Weighted cluster bounds for the Kondo lattice model on the Lieb lattice at n = 1

Spin-½ electrons move on an infinite two-dimensional lattice with sites A, B and C in each cell. Each site i also has a localized spin ½, labelled i′. Each cell's bonds, with the far end's cell offset in brackets, are A–B, A–C, B–A(1,0), C–A(0,1). Coordination numbers are 4 for A, and 2 for B and C.

  H = −Σ_bonds t T_ij + Σ_sites J_K S_i·S_i′,

with T_ij = Σ_σ (c†_iσ c_jσ + h.c.) and S_i the spin at i. Here t = 1 and J_K = 6. There is n = 1 electron per site, and e is the ground-state energy per site. How well do clusters of 2 to 5 sites, and stars, bound e from below?

Bounds are rounded outwards (lower ones down, upper ones up), and levels are rounded down unless marked “about”. Unless stated otherwise, gaps and percentages come from the printed numbers.

Single bonds. Sharing each site's terms equally among its bonds writes H as a sum of two-site operators h.
  4 per cell (1 = A, 2 = B): h = −T_12 + 1.5 S_1·S_1′ + 3 S_2·S_2′. With N = 0 to 4 electrons the lowest levels are 0, −2.6657, −3.6999, −2.6657 and 0.
The minima add, so e ≥ 4 × (−3.6999)/3 = −4.9332.

Stars. Give each site its own terms and half of each of its bonds. Its neighbours then enter through a single orbital 2, with hopping ½√(Σt²).
  A: Σt² = 4 × 1², so h = −T_12 + 6 S_1·S_1′, with lowest levels 0, −2.25 − 0.25√97 ≥ −4.7123, −4.7351, −2.25 − 0.25√97 ≥ −4.7123 and 0 for N = 0 to 4.
  B and C: Σt² = 2 × 1², so h = −√0.5 T_12 + 6 S_1·S_1′, with lowest levels 0, −2.25 − 0.25√89 ≥ −4.6085, −4.6145, −2.25 − 0.25√89 ≥ −4.6085 and 0 for N = 0 to 4.
So e ≥ [−4.7351 + 2 × (−4.6145)]/3 = −4.6547.

Upper bounds come from trial states. Uncorrelated sites, filled at random so as to minimize just the on-site terms, have energy −4.5. A Fermi sea among frozen local spins (hardly any net spin) gives e ≤ −2.1434. Separate strips holding 7/8 of the bonds, in matrix-product states of bond dimension 120, give e ≤ −4.6309. A gap is the distance from a lower bound to −4.6309, relative to the energy −4.5 + 4.6309 = 0.1309 gained over the uncorrelated sites.

Anderson's clusters. Averaging a ground state over the lattice's symmetries keeps its energy and gives equivalent terms equal means. The equivalent sites are B ~ C. So if a cluster operator h has the same total coefficient, for each type of term, as one cell of H, then 3e = ⟨h⟩, which is at least the lowest level λ of h over all sectors of particle number and Sᶻ. Particle–hole symmetry makes a chemical potential unnecessary. A cluster's means refer to the lowest state of h, or to a mixture if there are several. The table gives the lower bound on e when each total is shared equally, and when the shares are optimized. Sites are named by position, so B10 is site B of cell (1,0).
row | sites | shape | bonds | largest sector | equal weights | optimized | gap | seconds
(a) | A00 B00 C00 | path | 2 | 56 | −4.8105 | −4.8105 | 137% | <0.1
(b) | A00 B00 A10 | path | 2 | 56 | −4.7459 | −4.7459 | 88% | <0.1
(c) | B01 C10 A11 B11 | star | 3 | 346 | −4.7442 | −4.7442 | 87% | <0.1
(d) | A00 B00 C00 A01 | path | 3 | 346 | −4.7733 | −4.7031 | 55% | 0.2
(e) | B01 C10 A11 B11 C11 | star | 4 | 2252 | −4.7019 | −4.7019 | 54% | 0.3
With equal weights (d) loses to some smaller cluster. No row reaches the star bound.

Number the sites as listed, from 1. Row (d) has bonds 12 13 34. In its certificate, h is the sum over rows of the coefficient times the average of the operators.
operators | equal share | mean at equal shares (uncertified) | optimized coefficient, rounded
T_ij, total −4:
  T_12 | 1/3 | 0.42 | −0.67
  T_13 | 1/3 | 0.42 | −2
  T_34 | 1/3 | 0.43 | −1.33
S_i·S_i′ on A, total 6:
  S_1·S_1′ | 1/2 | −0.69 | 6
  S_4·S_4′ | 1/2 | −0.72 | 0
S_i·S_i′ on B and C, total 12:
  S_2·S_2′ | 1/2 | −0.72 | 0.01
  S_3·S_3′ | 1/2 | −0.69 | 11.99
With 0, 1, 2, … electrons the lowest levels are about 0.00, −9.65, −14.087, −14.101, −14.109, −14.101, −14.087, −9.65, 0.00. The proved minimum gives e ≥ −14.1094/3 ≥ −4.7032. A separate certificate, not shown, has less rounded coefficients, and its own minimum over all particle numbers gives −4.7031. Equal weights let ⟨S_3·S_3′⟩ exceed ⟨S_2·S_2′⟩ by 0.03, and the optimum brings both to about −0.71.

Reweighting (d) gains 0.0702, or 49% of its gap at equal weights. By the unrounded bounds of separate runs, reweighting only S_i·S_i′ gives 53% of that gain and only T_ij gives under 1%.

The gap 0.0722 of (d) splits among the terms of H by the difference of their uncertified means:
term | coefficient per site | mean in the bound | in the best trial state | part of the gap
T_ij | −4/3 | 0.3128 | 0.1981 | 0.153
S_i·S_i′ on A | 2 | −0.7143 | −0.7168 | −0.005
S_i·S_i′ on B and C | 4 | −0.7144 | −0.7333 | −0.076

Result: −4.6547 ≤ e ≤ −4.6309, a gap of 18%. The lower bound comes from the stars, as worked above.